Completing the square for He₄H⁸⁺ as a square pyramid

Nuclei 1–4 (charge 2) are at height z = 0, 0.7 from the z axis, at azimuths 0°, 90°, 180° and 270°; nucleus 5 (charge 1) is at (0,0,1). They are held fixed. An electron in ℝ³, at distances r₁, …, r₅ from them, has H = −½Δ − 2/r₁ − 2/r₂ − 2/r₃ − 2/r₄ − 1/r₅ in atomic units. We bound its ground energy E from below by an inequality that holds point by point.

Bounds are rounded outwards (lower ones down, upper ones up). Gaps, and the percentages of them closed, come from the printed numbers.

For any real vector field F, ‖∇ψ + Fψ‖² ≥ 0 shows that E is at least the infimum of W = V + ½div F − ½|F|², V being H's potential. With unit vectors uᵢ pointing away from the nuclei, div uᵢ = 2/rᵢ. So F = 2u₁ + 2u₂ + 2u₃ + 2u₄ + u₅ cancels V exactly, but reaches |F| = 9 far away and proves only E ≥ −40.5.

The point group C₄v makes the sites within {1–4} equivalent. The distances are
site | to 1 | to 2 | to 3 | to 4 | to 5
1 | 0 | 0.990 | 1.4 | 0.990 | 1.22
5 | 1.22 | 1.22 | 1.22 | 1.22 | 0

Keep those cusps but let F = Σ fᵢuᵢ weaken with tᵢ = rᵢ/(rᵢ + 1). Then V + ½div F = Σ [(fᵢ − Zᵢ)/rᵢ + ½uᵢ·∇fᵢ], Zᵢ being the charges. Tuning the coefficients, and then searching among round ones nearby, gives
f₁ = 2 − 3.9t₁ − 6.2t₁² + 5.4t₁(t₂+t₄) − 2.4t₁t₃ + t₁t₅,
f₅ = 1 − 0.8t₅ − 1.4t₅²,
and the others by symmetry. Far away every t is 1, so Σ fᵢ = 4×1.3 + (−1.2) = 4 and W = −8. At some nearer points, in floating point, with W from the two rounded columns before it:
point | all tᵢ | all fᵢ | V + ½div F | ½F² | W
centroid | 0.42 0.42 0.42 0.42 0.44 | 0.93 0.93 0.93 0.93 0.37 | −9.669 | 0.217 | −9.886
midway 1–2 | 0.33 0.33 0.53 0.53 0.53 | 1.32 1.32 0.53 0.53 0.19 | −8.892 | 0.545 | −9.437
midway 1–5 | 0.38 0.48 0.54 0.48 0.38 | 1.26 0.69 0.62 0.69 0.50 | −8.278 | 1.552 | −9.830
midway 1–3 | 0.41 0.41 0.41 0.41 0.50 | 0.97 0.97 0.97 0.97 0.25 | −9.702 | 0.031 | −9.733
1 beyond 1, seen from the centroid | 0.50 0.65 0.70 0.65 0.68 | 1.48 0.53 0.72 0.53 −0.18 | −3.403 | 4.538 | −7.941
At a nucleus W stays finite, but can depend on the direction of approach: −8.92 ± 0.51 at 1 and −9.04 ± 0.81 at 5. The lowest value that a search finds is −9.962, at the distances 0.80, 0.81, 0.81, 0.80, 1.4 from the nuclei. Points prove nothing between them, so interval arithmetic covers space, up to symmetry, with about 50000 boxes, and proves W ≥ −9.97 in all of them and beyond. Hence E ≥ −9.97.

W is concave in the coefficients, so tuning them is a convex problem. The proved floors below come from unrounded coefficients, tuned with a penalty on their size and a margin far away to spare boxes; the last column is the optimum without those, on sample points and uncertified. If ten million boxes give no proof, the penalty is raised, and the table counts only the last try. Gaps are measured from the top of −9.5772 ≤ E ≤ −9.5728, which 18 Sturmian shells give in 3.1 s.
terms in fᵢ | coefficients | E ≥ | gap/(−E) | boxes | time | optimum
tᵢ | 2 | −15.2 | 59% | 1000 | 1.6 s | −15.1
up to tᵢ² | 4 | −14.5 | 51% | 2000 | 0.5 s | −14.3
up to tᵢ⁴ | 8 | −10.9 | 14% | 20000 | 0.6 s | −10.8
up to tᵢ², tᵢtⱼ | 8 | −9.93 | 3.7% | 100000 | 2.2 s | −9.90
up to tᵢ³, tᵢtⱼ | 10 | −9.72 | 1.5% | 600000 | 4.6 s | −9.71
up to tᵢ⁴, tᵢtⱼ, tᵢ²tⱼ, tᵢtⱼ² | 20 | −9.623 | 0.52% | 3000000 | 16 s | −9.620

From the optimum −14.3, two more powers of tᵢ close 74% of the gap, and the products tᵢtⱼ instead close 93%. In the second row, 89% of the optimum's Lagrange multipliers sit within 0.05 of {1–4}, where W swings over −11.88 ± 2.44 with the direction. With the products that swing is ± 0.34. Leaving out one product and its symmetric partners lowers the optimum −9.90 to −10.25 for t₁t₅ (1.22 apart), −10.18 for t₁t₂ (0.990 apart) and −10.01 for t₁t₃ (1.4 apart).